Raising a lower bound one Pauli string at a time: one C–S σ bond and three lone pairs of the methanethiolate ion

The methanethiolate ion (CH₃S⁻, SMILES C[S-]). Its heavy atoms lie along y. Bond lengths in Å: C–S 1.80. We keep 8 electrons in 7 localized RHF/6-31G* orbitals, and freeze the other 18. Filled in the mean field: 1 = s(S), 2 = σ(C–S), 3 = px(S), 4 = pz(S). Empty: 5 = σ*(C–S), 6 = outer px(S), 7 = outer pz(S). Outer orbitals lie beyond the valence shells.

We keep only the states in which each of the orbital pairs (2, 5), (3, 6) and (4, 7) holds one up and one down electron. Orbital 1 stays full. Each electron is then a qubit, which is 0 in the first orbital of its pair and 1 in the second. Qubits 1, 2 and 3 are the pairs' up electrons, and 4, 5 and 6 their down electrons. Leaving out states can only raise the energy, so a lower bound for these qubits is not one for the whole active space. In Pauli strings, with rounded coefficients in millihartree and without its constant or any very small terms, H is defined as the average of this sum and its image under the exchange of qubits 1 ↔ 4, 2 ↔ 5 and 3 ↔ 6:
8 X1 − 677 Z1 + 51 X2 − 612 Z2 + 51 X3 − 612 Z3 + 43 X1X2 − 5 X1Z2 − 3 Y1Y2 − 3 Z1X2 − 5 Z1Z2 + 43 X1X3 − 5 X1Z3 − 3 Y1Y3 − 3 Z1X3 − 5 Z1Z3 + 125 X1X4 + 18 X1Z4 + 17 Z1Z4 + 69 X1X5 − 8 X1Z5 + 69 X1X6 − 8 X1Z6 + 79 X2X3 − 12 X2Z3 − 8 Y2Y3 − 12 Z2X3 − 2 Z2Z3 + 71 X2X5 − 20 X2Z5 + 8 Z2Z5 + 105 X2X6 − 15 X2Z6 − 15 Z2X6 + 9 Z2Z6 + 71 X3X6 − 20 X3Z6 + 8 Z3Z6

E₀ is the lowest eigenvalue of this H. Its energy is linear in the moments, the expectation values of Pauli strings. As H is real, we can take the state to be real, so that strings with an odd number of Y's have moment zero. We also average the state over the exchange, so that a string and its image have the same moment. Minimizing ⟨H⟩ over all values of the moments that meet a chosen set of necessary conditions is a semidefinite program, and gives a lower bound (the moment or sum-of-squares hierarchy, or bootstrap).

The conditions that we impose are:
- Box bounds: every moment is within ±1.
- The square O†O has ⟨O†O⟩ ≥ 0 for every real combination O of the operators in a chosen basis, so that their moment matrix ⟨A†B⟩ is positive semidefinite. The basis can hold 1 and any string on one or two qubits, times i if it has an odd number of Y's. Products follow from X² = Y² = Z² = 1, XY = iZ, YZ = iX and ZX = iY. A moment enters the program when it first appears in H or in a condition, so a larger basis can bring new unknowns. So we test a candidate on the known part of its matrix, leaving out the operators whose products with it are new moments.

This H is small enough to diagonalize, so we do that first. To make a trial state, we take the main kets of the exact lowest state, and optimize and round their amplitudes. This trial state, which we don't normalize, gives an upper bound. Its kets give the qubits in order, with Z = 1 on 0 and Z = −1 on 1.
ψ = 1000|000000⟩ − 88|100100⟩ − 52|010010⟩ − 52|001001⟩ − 36|001010⟩ − 36|010001⟩ − 26|011000⟩ − 26|000011⟩ − 22|010100⟩ − 22|001100⟩ − 22|100010⟩ − 22|100001⟩ − 9|110000⟩ − 9|101000⟩ − 9|000110⟩ − 9|000101⟩ + 5|110110⟩ + 5|101101⟩ + 5|011011⟩ + 4|101110⟩ + 4|110101⟩ + 3|111100⟩ + 3|100111⟩ + 2|011010⟩ + 2|111010⟩ + 2|011110⟩ + 2|111001⟩ + 2|011101⟩ + 2|110011⟩ + 2|101011⟩ + 2|010111⟩ + 2|001111⟩
Its energy is U ≈ −1899.353, and its correlation energy, counted from its first ket, is 28. By the gap we mean U minus the lower bound, and by a gain or loss a rise or fall of the lower bound. We also use E₀ to judge our progress and decide when to stop.

We start with these operators in the basis:
Basis: 1, Z1, X2, Z2, X3, Z3, Z4, X5, Z5, X6, Z6, X1X2, X1X3, X1X4, X1X5, X1X6, X2X3, X2X4, X2X5, X2X6, X3X4, X3X5, X3X6, X4X5, X4X6, X5X6
The bound is then −1969.3.

At each step we look for single operators or small groups that would rule out the current minimizer, and shortlist them, mainly by cheap estimates that use ψ. We try each candidate by solving again, and keep the one that raises the bound most per operator. Those that we show or work through are picked afterwards: the winner, and a sample that favours large gains and violations. Choices are made before rounding, and ties or very near ties are broken arbitrarily. Gains, losses and computed bounds follow from the rounded gaps, so a very small gain or loss shows as zero. Moments, matrix entries, weights and other diagnostics are each rounded from unrounded values, so they can disagree in the last digits, or show as zero when small. Numbers are computed in floating point unless they are called proved. Proved bounds are rounded outwards, and the windows between them come from the printed numbers, as do percentages. By the minimizer we mean the optimal moments, taken near their analytic centre if they aren't unique.

The dual solution is a certificate: it writes ⟨H⟩ as the bound plus nonnegative terms, such as weighted squares. A term's slack is its value in ψ, so the slacks add up to the gap and show where the bound, or ψ, falls short. In a tight certificate, an operator's square can therefore have a large weight only if the operator nearly annihilates ψ. A certificate's split into squares isn't unique, so squares that we quote in different places can come from different splits.

Step 1. The gap is 69.9. We try 30 candidates, and show 9.
(a) The minimizer has ⟨X1Z2⟩ = 1 (0.00 in ψ; coefficient −5 in ⟨H⟩, counting every term with this moment), ⟨X1Z4⟩ = −1 (0.00 in ψ; coefficient 18 in ⟨H⟩) and ⟨Z1Z5⟩ = 0.97. For O = X1 − Z2 + Z4,
⟨O†O⟩ = 3 − 2⟨X1Z2⟩ + 2⟨X1Z4⟩ − 2⟨Z1Z5⟩ = 3.00 − 2.00 − 2.00 − 1.94 = −2.94, against 1.1 in ψ.
Adding X1 would constrain ⟨X1Z4⟩, ⟨X1Z5⟩, ⟨X1Z6⟩, ⟨X1Z2⟩ and ⟨X1Z3⟩, whose box-bound terms have slack 18 + 8 + 8 + 5 + 5 = 44. It gains 47.7.
(b) For O = Z1 + X4 − Z5,
⟨O†O⟩ = 3 + 2⟨X1Z4⟩ − 2⟨Z1Z5⟩ − 2⟨X1Z2⟩ = 3.00 − 2.00 − 1.94 − 2.00 = −2.94, against 1.1 in ψ.
Adding X4 would constrain ⟨X1Z4⟩, ⟨X1Z5⟩, ⟨X1Z6⟩, ⟨X1Z2⟩ and ⟨X1Z3⟩, whose box-bound terms have slack 18 + 8 + 8 + 5 + 5 = 44. It gains 47.7.
Gains from other candidates: iY1 and X1Z5 → 31.5; iY3, iX1Y3 and iY3X4 → 25.4; iY1Z4 → 17.1; iZ1Y4 → 17.1; Z2X5 → 18.0; iX5Y6 → 12.5; Z5X6 → 20.6.
We keep X1.

In tables, O combines the new operators, and perhaps some already in the basis, so that its square has a negative average at the minimizer.

Step 2. The gap is 22.19. We try 29 candidates, and show 9.
The off-diagonal moments that lower the minimizer's energy most, relative to ψ, are ⟨Y2Y3⟩ = 1 (0.06 in ψ; coefficient −8 in ⟨H⟩), ⟨Y1Y2⟩ = 1 (0.03 in ψ; coefficient −3 in ⟨H⟩), ⟨Y1Y3⟩ = 1 (0.03 in ψ; coefficient −3 in ⟨H⟩) and ⟨X3Z6⟩ = 0.10 (0.00 in ψ; coefficient −20 in ⟨H⟩).
The minimizer has ⟨Y2Y3⟩ = 1 (0.06 in ψ; coefficient −8 in ⟨H⟩), ⟨Z3⟩ = 0.98, ⟨Z1Z5⟩ = 0.96 and ⟨Z1X5X6⟩ = 0.03. For O = Z5 + iX5Y6 − 0.6 Z1 + 0.6 X5X6,
⟨O†O⟩ = 2.72 − 2⟨Y2Y3⟩ − 1.2⟨Z1Z5⟩ − 1.2⟨Z3⟩ − 0.72⟨Z1X5X6⟩ = 2.72 − 2.00 − 1.15 − 1.18 − 0.02 = −1.63, against 0.27 in ψ.
Adding iX5Y6 would constrain ⟨Y2Y3⟩, whose box-bound term has slack 7.5. It gains 11.49.
Other candidates:
add | O | ⟨O†O⟩ | in ψ | gain
iX1Y2 | Z1 + iX1Y2 − 0.6 Z3 + 0.6 X1X2 | −1.6 | 0.32 | 3.97
iY1Z2, iZ1Y2 | X1 − X2 + iY1Z2 − iZ1Y2 | −3.8 | 0.05 | 7.97
iY1X3 | Z3 + iY1X3 − 0.6 Z2 + 0.6 X1X3 | −1.7 | 0.32 | 4.02
iX2Y3 | Z2 + iX2Y3 − 0.6 Z4 + 0.6 X2X3 | −1.6 | 0.27 | 11.36
iY2X3 | Z3 + iY2X3 − 0.6 Z4 + 0.6 X2X3 | −1.6 | 0.27 | 11.36
Y4Y5 | Z5 + Y4Y5 − 1.4 | −1.6 | 1.1 | 2.97
iY5X6 | Z6 + iY5X6 − 0.6 Z1 + 0.6 X5X6 | −1.6 | 0.27 | 11.49
iY5Z6, iZ5Y6 | X5 − X6 + iY5Z6 − iZ5Y6 | −3.8 | <0.01 | 13.86
We keep iX5Y6. To see why iX5Y6 and X5X6 go together, note that iX5Y6|000000⟩ = −X5X6|000000⟩. So this ket of ψ is annihilated by iX5Y6 + X5X6. Its square averages to 0.021 in ψ, against 1.0 for iX5Y6 alone. The new certificate has iX5Y6 in the square of X5X6 + 0.99 iX5Y6 + 0.08 Z5 − 0.22 + …, with weight 49, and its cross terms with iX5Y6 supply all of the coefficient −8 of ⟨Y2Y3⟩ in ⟨H⟩.

Step 3. The gap is 10.70. We try 29 candidates, and show 10.
(a) The minimizer has ⟨Y1Y2⟩ = 1 (0.03 in ψ; coefficient −3 in ⟨H⟩), ⟨X1X2⟩ = −0.02 and ⟨Z1Z2⟩ = 0.97. For O = iZ1Y2 − 0.7 X1 + 0.7 X2,
⟨O†O⟩ = 1.98 − 1.4⟨Y1Y2⟩ − 1.4⟨Z1Z2⟩ − 0.98⟨X1X2⟩ = 1.98 − 1.40 − 1.36 + 0.02 = −0.76, against 0.59 in ψ.
Adding iZ1Y2 would bring in 9 new moments, and constrain ⟨Y1Y2⟩, whose box-bound term has slack 2.9. It gains 3.85.
(b) The minimizer has ⟨Y1Y3⟩ = 1 (0.03 in ψ; coefficient −3 in ⟨H⟩), ⟨Z1⟩ = 0.98 and ⟨Y2Y3⟩ = 0.06. For O = iY4X5 + 0.6 Z5 + 0.6 X4X5 − 0.6 iX5Y6,
⟨O†O⟩ = 2.08 − 1.2⟨Y1Y2⟩ − 1.2⟨Z1⟩ − 1.2⟨Y1Y3⟩ + 0.72⟨Y2Y3⟩ = 2.08 − 1.20 − 1.18 − 1.20 + 0.04 = −1.46, against 0.88 in ψ.
Adding iY4X5 would constrain ⟨Y1Y2⟩ and ⟨Y1Y3⟩, whose box-bound terms have slack 2.9 + 2.9 = 5.8. It gains 6.78.
Gains from other candidates: iY1 → 2.41; Z1Z2 → 2.76; iX1Y3 → 3.98; iY1X3 → 4.00; iX4Y5 → 4.05; iX4Y6 → 4.11; iX4Y6, iY4X6 and iY5X6 → 7.62; Z4Z6 → 2.69.
We keep iY4X5. Note that iY4X5|000000⟩ = −X4X5|000000⟩. So this ket of ψ is annihilated by iY4X5 + X4X5. Its square averages to 0.035 in ψ, against 1.0 for iY4X5 alone. The new certificate has iY4X5 in the square of X4X5 + 0.99 iY4X5 + 0.17 X1X5 − 0.44 + …, with weight 29.

If a square averages to −v at the minimizer, forcing it up to zero should raise the bound by about kv²/2, where k is its stiffness. A new operator often gains more than that, since it allows other squares too. One extra solve gives the stiffness of every square: 1/k = gᵀ(∇²Φ)⁻¹g, where g is the gradient of that average with respect to the independent moments, and Φ = −μ Σ log det is the interior-point solver's barrier, summed over the blocks and scalar inequalities, at the central path's point with μ = gap/200. These estimates can be a poor guide, so we leave them out at steps where box bounds account for much of the gap, and out of a step's table, or its set of worked examples, if that has an estimate far above the gap.

Step 4. The gap is 3.92. We try 29 candidates, and show 10.
Terms with most slack, taking at most one from each block: the square of Z6 + 0.84 Z5 − 0.71 Z4 − 2.66 + … with weight 33 has 2.1.
(a) The minimizer has ⟨X1X3X6⟩ = 0.56 (0.00 in ψ; coefficient 0 in ⟨H⟩) and ⟨Z1Z3⟩ = 0.97. For O = X3 + 0.9 iZ1Y3 − 0.5 X4X6,
⟨O†O⟩ = 2.06 − 1.8⟨Z1Z3⟩ − ⟨X1X3X6⟩ = 2.06 − 1.75 − 0.56 = −0.25, against 0.31 in ψ.
Adding iZ1Y3 would bring in 10 new moments, and give the enlarged matrix the lowest eigenvalue −0.17, whose eigenvector's square has stiffness 130, which suggests a gain of 1.9. It gains 1.71.
(b) The minimizer has ⟨Z3⟩ = 0.99 and ⟨X1X4⟩ = −0.17. For O = X6 + 0.8 iY6 − 0.5 X1X3 − 0.5 X3X4,
⟨O†O⟩ = 2.14 − 1.6⟨Z3⟩ − 2⟨X1X3X6⟩ + 0.5⟨X1X4⟩ = 2.14 − 1.58 − 1.12 − 0.09 = −0.65, against 0.47 in ψ.
Adding iY6 would bring in the new moment ⟨Y1X2Y3⟩, and give eigenvalue −0.38 and stiffness 53, so we expect 3.8. It gains 2.92.
Gains from other candidates: iY3 → 2.85; iY1X3 → 1.86; X1Z6 → 1.18; iX3Y4 → 1.32; iY3Z4 → 1.78; X3Z6 → 1.40; iX4Y6 → 1.72; iZ4Y6 → 1.70.
We keep iY6. Note that iY6|000000⟩ = −X6|000000⟩. So this ket of ψ is annihilated by iY6 + X6. Its square averages to 0.021 in ψ, against 1.0 for iY6 alone. The new certificate has iY6 in the square of X6 + 0.99 iY6 + 0.08 X3X6 + 1.05 + …, with weight 54, and its cross terms with iY6 supply −9.0 of the coefficient −20 of ⟨X3Z6⟩ in ⟨H⟩.

Step 5. The gap is 1.002. We try 29 candidates, and show 11.
(a) The minimizer has ⟨X1X3X4X6⟩ = 0.65 (0.02 in ψ; coefficient 0 in ⟨H⟩) and ⟨Z3⟩ = 0.99. For O = X3X6 + 0.8 iX3Y6 − 0.6 X1X4,
⟨O†O⟩ = 2 − 1.6⟨Z3⟩ − 1.2⟨X1X3X4X6⟩ = 2.00 − 1.58 − 0.78 = −0.36, against 0.39 in ψ.
Adding iX3Y6 would bring in the new moments ⟨Y3Y6⟩ and ⟨Y1X2Y3X6⟩, and give eigenvalue −0.19 and stiffness 0.25, so we expect 0.005. It gains 0.033.
(b) The minimizer has ⟨X1Z4⟩ = −0.064 (0.00 in ψ; coefficient 18 in ⟨H⟩), ⟨X1⟩ = −0.024, ⟨Z1⟩ = 0.981 and ⟨Z1Z4⟩ = 0.994. For O = Z1 − Z4 − 0.7 X1 − 0.7 iY1,
⟨O†O⟩ = 2.98 − 2⟨Z1Z4⟩ − 1.4⟨X1⟩ + 1.4⟨X1Z4⟩ − 0.98⟨Z1⟩ = 2.980 − 1.988 + 0.034 − 0.090 − 0.961 = −0.025, against 0.026 in ψ.
Adding iY1 would bring in the new moments ⟨Y1Y6⟩, ⟨Y1X2Y4⟩ and ⟨Y1X5Y6⟩, and give eigenvalue −0.025 and stiffness 890, so we expect 0.28. It gains 0.407.
Gains from other candidates: iY2 → 0.351; iY5 → 0.378; iX1Y3 → 0.057; iX1Y4 → 0.088; iY1X4 → 0.088; iY1Z4 → 0.366; Z1X4 and X4Z6 → 0.262; iZ2Y5 → 0.334; iY3X6 → 0.030.
We keep iY1.

Step 6. The gap is 0.595. We try 29 candidates, and show 12.
Terms with most slack: the square of Z5 − 0.52 Z4 − 0.48 Z2 + 0.33 iX5Y6 + … with weight 97 has 0.23.
(a) The minimizer has ⟨X2Z5⟩ = 0.040 (0.00 in ψ; coefficient −20 in ⟨H⟩), ⟨X2⟩ = 0.007 and ⟨Z2⟩ = 0.9887. For O = Z2 − X5 − iY5 − 1,
⟨O†O⟩ = 4 − 2⟨X2Z5⟩ − 4⟨Z2⟩ + 2⟨X2⟩ = 4.000 − 0.080 − 3.955 + 0.014 = −0.021, against 0.041 in ψ.
Adding iY5 would bring in the new moment ⟨Y1Y5⟩, and give eigenvalue −0.022 and stiffness 1100, so we expect 0.27. It gains 0.361.
(b) The minimizer has ⟨X1X3X4X6⟩ = 0.83 (0.02 in ψ; coefficient 0 in ⟨H⟩) and ⟨Z1⟩ = 0.98. For O = X1X4 + 0.8 iX1Y4 − 0.6 X3X6,
⟨O†O⟩ = 2 − 1.6⟨Z1⟩ − 1.2⟨X1X3X4X6⟩ = 2.00 − 1.57 − 1.00 = −0.57, against 0.41 in ψ.
Adding iX1Y4 would bring in the new moments ⟨Y1Y4⟩, ⟨Y1Y3X4⟩ and ⟨Y1X2Y3X4⟩, and give eigenvalue −0.30 and stiffness 0.17, so we expect 0.008. It gains 0.054.
Gains from other candidates: iY2 → 0.344; X4 → 0.066; iY1X4 → 0.058; X2Z3 and Z2X3 → 0.278; iY2Z3 → 0.111; iY2Z5 → 0.316; Z2X5 → 0.342; iZ2Y5 → 0.322; iX4Y6 → 0.068; iY5Z6 → 0.119.
We keep iY5. Note that iY5|000000⟩ = −X5|000000⟩. So this ket of ψ is annihilated by iY5 + X5. Its square averages to 0.021 in ψ, against 1.0 for iY5 alone. The new certificate has iY5 in the square of Z5 − 0.65 iY5 − 0.63 X5 − 0.64 + …, with weight 113.

Step 7. The gap is 0.234. We try 30 candidates, and show 9.
Terms with most slack: the square of Z5 − 0.43 X5X6 − 0.4 X5 − 1.38 + … with weight 118 has 0.09.
(a) The minimizer has ⟨X1X3X4X6⟩ = 0.71 (0.02 in ψ; coefficient 0 in ⟨H⟩) and ⟨Z1⟩ = 0.98. For O = X1X4 + 0.8 iX1Y4 − 0.6 X3X6,
⟨O†O⟩ = 2 − 1.6⟨Z1⟩ − 1.2⟨X1X3X4X6⟩ = 2.00 − 1.57 − 0.85 = −0.42, against 0.41 in ψ.
Adding iX1Y4 would bring in 4 new moments, and give eigenvalue −0.23 and stiffness 0.29, so we expect 0.008. It gains 0.056.
(b) The minimizer has ⟨Z3⟩ = 0.99. For O = X4X6 + 0.8 iX4Y6 − 0.6 X1X3,
⟨O†O⟩ = 2 − 1.6⟨Z3⟩ − 1.2⟨X1X3X4X6⟩ = 2.00 − 1.58 − 0.85 = −0.43, against 0.39 in ψ.
Adding iX4Y6 would bring in the new moments ⟨X1Y2Y3⟩ and ⟨X1Y3Y4⟩, and give eigenvalue −0.22 and stiffness 0.30, so we expect 0.007. It gains 0.053.
Gains from other candidates: X4 → 0.071; X4 and Z3X4 → 0.097; iY1X4 → 0.059; Z1X4 and Z3X4 → 0.105; iX2Y4 → 0.044; iY3X4 → 0.073; iY3X5 → 0.045.
We keep iY3X4. Note that iY3X4|000000⟩ = −X3X4|000000⟩. So this ket of ψ is annihilated by iY3X4 + X3X4. Its square averages to 0.021 in ψ, against 1.0 for iY3X4 alone. The new certificate has iY3X4 in the square of Z4 − 0.78 X3X4 − 0.74 iY3X4 − 0.44 + …, with weight 12.

Step 8. The gap is 0.161. We try 29 candidates, and show 9.
add | lowest eigenvector of the enlarged matrix | eigenvalue −v | eigenvector's square in ψ | k | kv²/2 | gain
iY4 | 0.5 X5 + 0.4 iY5 + 0.4 X6 − 0.022 iY4 + … | −0.00032 | 0.00021 | 850000 | 0.044 | 0.039
iX1Y3 | 0.6 Z4 + 0.5 X1X3 + 0.5 iX1Y3 + 0.2 iY3X4 + … | −0.0061 | 0.00015 | 940 | 0.017 | 0.031
iY1X3 | 0.6 Z4 + 0.5 X1X3 + 0.5 iY1X3 − 0.2 Z1 + … | −0.0058 | 0.00015 | 1600 | 0.027 | 0.030
iY1X4 | 0.5 iY1X4 + 0.5 X1X4 + 0.4 Z1 − 0.4 Z3 + … | −0.0020 | 0.00008 | 470 | 0.001 | 0.032
Z1X4 | 0.5 X1 + 0.5 iY1 + 0.4 X5 + 0.1 Z1X4 + … | −0.0014 | 0.00012 | 21000 | 0.021 | 0.036
iY1X5 | 0.5 X1X5 + 0.5 iY1X5 − 0.4 Z5 − 0.3 Z6 + … | −0.0022 | 0.00010 | 1600 | 0.004 | 0.035
iY1X6 | 0.6 Z1 + 0.5 iY1X6 + 0.5 X1X6 + 0.2 X5X6 + … | −0.0023 | 0.00017 | 7700 | 0.020 | 0.044
Y1Y6 | 0.6 Z1 + 0.5 Y1Y6 + 0.5 X1X6 − 0.3 + … | −0.00089 | 0.00025 | 24000 | 0.010 | 0.021
iX4Y6 | 0.6 Z1 + 0.5 X4X6 + 0.5 iX4Y6 − 0.2 + … | −0.0056 | 0.00014 | 1600 | 0.025 | 0.032
We keep iY1X6. The new certificate has iY1X6 in the square of Z6 − 0.71 X1X6 − 0.68 iY1X6 − 0.6 Z1 + …, with weight 20, and its cross terms with iY1X6 supply 17 of the coefficient 69 of ⟨X1X6⟩ in ⟨H⟩.

Step 9. The gap is 0.117. We try 29 candidates, and show 7.
Terms with most slack: the square of Z5 − 0.47 X5 − 0.47 iY5 − 0.82 + … with weight 183 has 0.051.
add | eigenvector | −v | in ψ | k | kv²/2 | gain
X4 | 0.5 X1 + 0.5 iY1 + 0.4 X5 + 0.09 X4 + … | −0.0014 | 0.00015 | 9900 | 0.010 | 0.031
iX2Y5, iX3Y5, iY5X6 | 0.5 X5X6 + 0.5 iY5X6 − 0.4 iX2Y5 − 0.4 X2X5 + … | −0.0061 | 0.00006 | 490 | 0.009 | 0.032
iX2Y5, iY5X6 | 0.5 iX2Y5 + 0.5 X2X5 − 0.5 X5X6 − 0.5 iY5X6 + … | −0.0051 | 0.00006 | 500 | 0.007 | 0.030
iX3Y5 | 0.5 Z2 + 0.5 iX3Y5 + 0.5 X3X5 − 0.3 X5X6 + … | −0.0034 | 0.00005 | 1400 | 0.008 | 0.014
iX3Y6 | 0.5 X3X6 + 0.5 iX3Y6 + 0.4 Z2 + 0.4 Z5 + … | −0.0033 | 0.00004 | 670 | 0.004 | 0.012
iY4Z5 | 0.6 X5 + 0.6 iY5 + 0.3 Z1 − 0.017 iY4Z5 + … | −0.00013 | 0.00016 | 1600000 | 0.014 | 0.010
iY4X6 | 0.5 X4X6 + 0.5 iY4X6 + 0.4 Z2 − 0.3 Z5 + … | −0.0010 | 0.00011 | 5700 | 0.003 | 0.005
We keep X4.

With 9 operators added, the bound is −1899.439 and the gap is 0.086. We stop here, because little is left to gain in this way.

Putting every allowed operator into the basis would leave a gap of 0.045.

To see which of the first 8 choices still matter, we take each out of the final basis in turn:
operators | gain when added | loss if removed now
X1 | 47.7 | 0.285
iX5Y6 | 11.49 | 3.03
iY4X5 | 6.78 | 5.87
iY6 | 2.92 | 0.336
iY1 | 0.407 | 0.313
iY5 | 0.361 | 0.359
iY3X4 | 0.073 | 0.010
iY1X6 | 0.044 | 0.035

The sum-of-squares certificate for the conditions that we chose, rounded to rational numbers and verified in exact arithmetic, proves E₀ ≥ −1899.439. These are some of its main squares:
weight | operator | slack
181 | Z6 − 0.56 iY6 − 0.56 X6 − 0.99 + … | 0.022
180 | Z5 − 0.64 X5 − 0.64 iY5 − 1.08 + … | 0.033
157 | Z4 − 0.19 X1X4 + 0.08 iY3X4 − 1.05 + … | 0.006
142 | Z1 − 0.18 X1X4 − 0.06 iY6 − 1 + … | 0.005
33 | Z3 + 0.4 X6 + 0.38 X5 − 1.14 + … | 0.006
19 | Z2 + 0.73 X5 + 0.7 iY5 − 1.01 + … | 0.006

With the trial state, we have proved −1899.439 ≤ E₀ ≤ −1899.352, a window of 0.087, or 0.31% of ψ's correlation energy. Our earlier diagonalization gave E₀ ≈ −1899.398, so the lower bound is off by 0.041 and the upper by 0.046.